Twelve electrons with spin and two valleys in a two-dimensional parabolic dot

N = 12 electrons with spin and two valleys have H = Σ½(pᵢ² + rᵢ²) + ΣV(rᵢⱼ) on ℝ², in oscillator units, with V = 0.5/r for each of 66 pair distances r. E is the ground-state energy.

Bounds are rounded outwards (lower ones down, upper ones up). Gaps come from the printed numbers.

Filling shells gives 4 × 1 + 8 × 2 = 20 for V = 0, of which 19 is internal. Keeping fractions x of the internal kinetic energy and y of the trap leaves 19√(xy).

Tangent: convexity in r² gives 1/r ≥ 3/(2 × 2.25) − r²/(2 × 2.25³). Over 66 pairs that uses 12 × 0.5/2.25³ = 0.52675 of the trap, so E ≥ 1 + 19√0.47325 + 49.5/2.25, at least 36.07.

Pairs: give them 0.6 of the kinetic energy and 0.83 of the trap, as 1.2p²/12 + 0.83r²/24 + 0.5/r each. Its levels are certified to be at least 0.4878 if even and 0.5168 if odd, and the Young diagram [4³] allows the most even pairs, (66 + 6)/2 = 36. So E ≥ 1 + 19√(0.4 × 0.17) + 36 × 0.4878 + 30 × 0.5168 ≥ 39.01. Giving them everything, as Hall and Post do, yields 39.13, which is better.

Onsager: centre a countercharge 12 on the centre of mass, ρ = 0, with surface density ∝ √(3² − ρ²). In the plane its potential is at least 9π(1 − ρ²/18)/3, and its self-energy is 43.2π/3. Spreading each electron on a sphere of radius 3/√36 costs at most √36/3. As field energy is positive, ΣV + 0.52360 × ½Σρᵢ² ≥ 0.5 × (67.858 − 24.000) up to rounding, so E ≥ 1 + 19√0.47640 + 21.929, at least 36.04.

From above, take the closed-shell determinant at internal frequency Ω. By relative quanta q, with 1/r in units of √(πΩ/2):
q | pairs | ⟨1/r⟩ | product
0 | 27 | 1 | 27.000
1 | 30 | 1/2 | 15.000
2 | 9 | 1/2 | 4.500
The sum is 46.500, so the energy is 1 + 9.5(Ω + 1/Ω) + 29.140√Ω, and Ω = 0.58 gives E ≤ 45.09.

Relative to the shift 45.09 − 20, the gaps are 36% for the tangent, 24% for pairs and 36% for Onsager, so 39.13 ≤ E ≤ 45.09.

For other N:
N | free | tangent point | tangent bound | radius | Onsager | Ω | upper
6 | 8 | 1.9 | 12.17 | 2.7 | 11.31 | 0.65 | 14.81
11 | 18 | 2.2 | 31.57 | 2.95 | 31.24 | 0.59 | 39.26
13 | 23 | 2.3 | 41.44 | 3.05 | 41.78 | 0.58 | 51.79
24 | 56 | 2.75 | 112.04 | 3.55 | 120.37 | 0.53 | 142.10